A band-filling lower bound for the infinite-U Hubbard model on the square bilayer at n = 1/2

Spin-½ electrons move on an infinite two-dimensional lattice with sites A and B in each cell, and the operators c are projected so that no site is doubly occupied. Each cell's bonds, with the far end's cell offset in brackets, are of two types:
  α: A–A(1,0), B–B(1,0), A–A(0,1), B–B(0,1), with t = 1
  β (between the layers): A–B, with t = 2
Each site has five bonds.

  H = −Σ_bonds t T_ij,

with T_ij = Σ_σ (c†_iσ c_jσ + h.c.) and n_i = n_i↑ + n_i↓. There are n = 1/2 electrons per site, or 1 per cell, and e is the ground-state energy per site. How well does Pauli's principle for the projected operators bound e?

Bounds are rounded outwards (lower ones down, upper ones up), and a tiny safety margin can shift even round values. Gaps and percentages come from the printed numbers.

All sites are equivalent, so a ground state averaged over lattice symmetries and spin rotations has ⟨n_iσ⟩ = 1/4. The projected operators obey {c_iσ, c†_jσ} = δ_ij (1 − n_i,−σ), so a level ε of the hopping matrix holds at most 3/4 of an electron of each spin. For any μ,
  e ≥ 0.5μ + 2 avg f(ε), with f = min(0, τ) and τ = (3/4)(ε − μ),
where avg is the mean over the levels.

At wave vector k the levels solve ε² + (4 cos k₁ + 4 cos k₂)ε + 2 cos 2k₁ + 4 cos(k₁ + k₂) + 4 cos(k₁ − k₂) + 2 cos 2k₂ = 0. Let w sum the products of t over the walks of j steps from A to each site. By j:
    1: 2 on B; 1 on A(−1,0), A(0,−1), A(0,1), A(1,0). Σw² = 8.
    2: 8 on A; 4 on B(−1,0), B(0,−1), B(0,1), B(1,0); 2 on A(−1,−1), A(−1,1), A(1,−1), A(1,1); 1 on A(−2,0), A(0,−2), A(0,2), A(2,0). Σw² = 148.
    3: 32 on B; 21 on 4 sites; 12 on 4 sites; 6 on 4 sites; 3 on 8 sites; 1 on 4 sites. Σw² = 3584.
    4: 148 on A; 104 on 4 sites; 72 on 4 sites; 40 on 4 sites; 24 on 8 sites; 8 on 4 sites; 6 on 4 sites; 4 on 8 sites; 1 on 4 sites. Σw² = 97444.
    5: 712 on B; 540 on 4 sites; 400 on 4 sites; 240 on 4 sites; 170 on 8 sites; 65 on 4 sites; 60 on 4 sites; 40 on 8 sites; 10 on 12 sites; 5 on 8 sites; 1 on 4 sites. Σw² = 2820448.
    6: 3584 on A; 2832 on 4 sites; 2220 on 4 sites; 1425 on 4 sites; 1080 on 8 sites; 480 on 4 sites; 460 on 4 sites; 330 on 8 sites; 120 on 8 sites; 96 on 4 sites; 60 on 8 sites; 20 on 4 sites; 15 on 8 sites; 12 on 4 sites; 6 on 8 sites; 1 on 4 sites. Σw² = 84917584.
The moment M_j = avg ε^j is (−1)^j w at the start, and M_2j = Σw². So M_2 = 8, M_4 = 148, M_6 = 3584 and M_8 = 97444, and odd ones vanish.

A site's |t| add up to 6, so x = ε/6 lies in [−1, 1], and any polynomial p(x) ≤ f there gives a bound. It suffices that p ≤ 0 and p ≤ τ, which exact root isolation confirms. The mean of x^j is M_j/6^j.
  μ = −1: τ = 0.75ε + 0.75, p = −2.25x² + 1.5x − 0.251, and −0.5 + 2(−0.251 − 2.25 × 2/9) gives e ≥ −2.0020.
  μ = −2: τ = 0.75ε + 1.5, p = −0.699x⁴ + 1.696x³ − 1.34x² + 0.377x − 0.035, and −1 + 2(−0.035 − 1.34 × 2/9 − 0.699 × 37/324) gives e ≥ −1.8253.
  μ = −1.7: τ = 0.75ε + 1.275, p = 1.552x⁶ − 2.042x⁵ − 1.506x⁴ + 3.41x³ − 1.647x² + 0.244x − 0.013, and −0.85 + 2(−0.013 − 1.647 × 2/9 − 1.506 × 37/324 + 1.552 × 56/729) gives e ≥ −1.7136.
For the last, with each entry rounded from its exact value:
ε | τ | f | p
−6 | −3.225 | −3.225 | −3.226
−4.5 | −2.100 | −2.100 | −2.277
−3 | −0.975 | −0.975 | −0.979
−1.5 | 0.150 | 0 | −0.234
0 | 1.275 | 0 | −0.013
1.5 | 2.400 | 0 | −0.009
3 | 3.525 | 0 | −0.010
4.5 | 4.650 | 0 | −0.003
6 | 5.775 | 0 | −0.002

Upper bounds come from trial states. Uncorrelated sites, filled at random, have energy 0. A Fermi sea with one fixed spin direction on each site (a net spin of 0.25 per site) gives e ≤ −1.1750. Separate strips holding 4/5 of the bonds, in matrix-product states of bond dimension 120, give e ≤ −1.2153. A gap is the distance from a lower bound to −1.2153, relative to the energy 1.2153 gained over the uncorrelated sites.

Higher degrees use longer walks:
highest degree allowed | μ | lower bound | gap | seconds
2 | −1 | −2.0020 | 65% | 0.2
4 | −2 | −1.8253 | 50% | 0.2
6 | −1.7 | −1.7136 | 41% | 0.2
8 | −1.52 | −1.6532 | 36% | 0.2
12 | −1.4 | −1.6174 | 33% | 0.3
16 | −1.38 | −1.6047 | 32% | 0.4
24 | −1.45 | −1.5895 | 31% | 0.7

Without the projection, the degree-24 bound on the free band is −1.8284, a gap of 50%. The table's last row closes 39% of that.

Anderson's bound instead spreads one cell of H − μN over equivalent terms of an operator h on the sites A01 A10 A11 B11 A12 A21, numbered from 1, and takes its lowest level over all particle numbers. Sites are named by position, so B10 is site B of cell (1,0). The best weights, at μ = 0.7, round to
  h = −4(T_13 + T_23 + T_35 + T_36)/4 − 2 T_34 − 0.64(n_1 + n_2 + n_5 + n_6)/4 − 0.29 n_3 − 0.47 n_4.
With 0, 1, 2, … electrons the lowest levels are about 0.00, −3.14, −3.983, −3.983, −3.977, −3.93, −1.40. The proved minimum gives e ≥ [−3.9835 + 0.7]/2 ≥ −1.6418. A separate certificate, not shown, has less rounded coefficients, and its own minimum over all particle numbers gives −1.6417.
Below, n varies, and new upper bounds are from mean-field states.
n | no projection | degree 24 | cluster | upper bound
1/8 | −0.6617 | −0.6558 | −0.7501 | −0.5781
1/4 | −1.1636 | −1.1222 | −1.3284 | −0.9052
1/2 | −1.8284 | −1.5895 | −1.6417 | −1.2153
3/4 | −2.2273 | −1.4233 | −1.2493 | −0.9052
7/8 | −2.3321 | −0.9615 | −0.7501 | −0.5781
The cluster beats the degree-24 bound at n = 3/4 and 7/8.

Result: −1.5895 ≤ e ≤ −1.2153, a gap of 31%. The lower bound comes from band filling at degree 24, by a separate certificate that is not shown. The best mean-field energy found, −1.1750, is too high by 0.0403 to 0.4145.